Exact dimer ground states of a spin-(½, ½, 3/2, 3/2, ½) chain with two dimers and a lone spin per cell

Each cell n ∈ ℤ has spins aₙ, bₙ, cₙ, dₙ and fₙ of lengths ½, ½, 3/2, 3/2 and ½ (ħ = 1), in that order. With Tₙ = aₙ + bₙ and Uₙ = cₙ + dₙ,

H = D + λV, D = Σₙ [0.5 Tₙ² + 0.5 Uₙ²], V = Σₙ [fₙ·Tₙ₊₁ + fₙ·Tₙ + bₙ·Uₙ].

Singlets on these dimers have energy 0. Bracket the range −λ₋ ≤ λ ≤ λ₊ in which no state is lower.

If C is a spin, or a sum of spins, outside a dimer of total spin T, and has length at most ℓ, then −r T²/2 ≤ C·T ≤ ℓ T²/2, with r = 1 for ℓ = ½ and ℓ + 1 otherwise, the triplet being the worst case. H ≥ 0 as long as each dimer's term in D pays for its terms in λV.

For λ > 0, the terms of V, grouped by dimer, obey (fₙ₋₁ + fₙ)·Tₙ ≥ −2 Tₙ²/2 and bₙ·Uₙ ≥ −Uₙ²/2, so λ₊ ≥ 1/2.

Any state with ⟨λV⟩ < 0 wins once |λ| > ⟨D⟩/|⟨V⟩|. As a product state that repeats every two cells, couple a₁ with b₁ to a singlet, so that ⟨a₁·b₁⟩ = −3/4; likewise f₁ with a₂; likewise b₂ with f₂; couple c₁ with d₁ to a singlet, so that ⟨c₁·d₁⟩ = −15/4; likewise c₂ with d₂. Per cell this has ⟨D⟩ = 3/8 and ⟨V⟩ = −3/4, so λ₊ ≤ 1/2. So λ₊ = 1/2 exactly.

For λ < 0, the terms of −V, grouped by dimer, obey −(fₙ₋₁ + fₙ)·Tₙ ≥ −Tₙ²/2 and −bₙ·Uₙ ≥ −(1/2) Uₙ²/2, so λ₋ ≥ 1.

As a product state that repeats every cell, couple c₁ with d₁ to a singlet, so that ⟨c₁·d₁⟩ = −15/4; point a₁, b₁, f₁ up. Per cell this has ⟨D⟩ = 1 and ⟨V⟩ = 1, so λ₋ ≤ 1. So λ₋ = 1 exactly.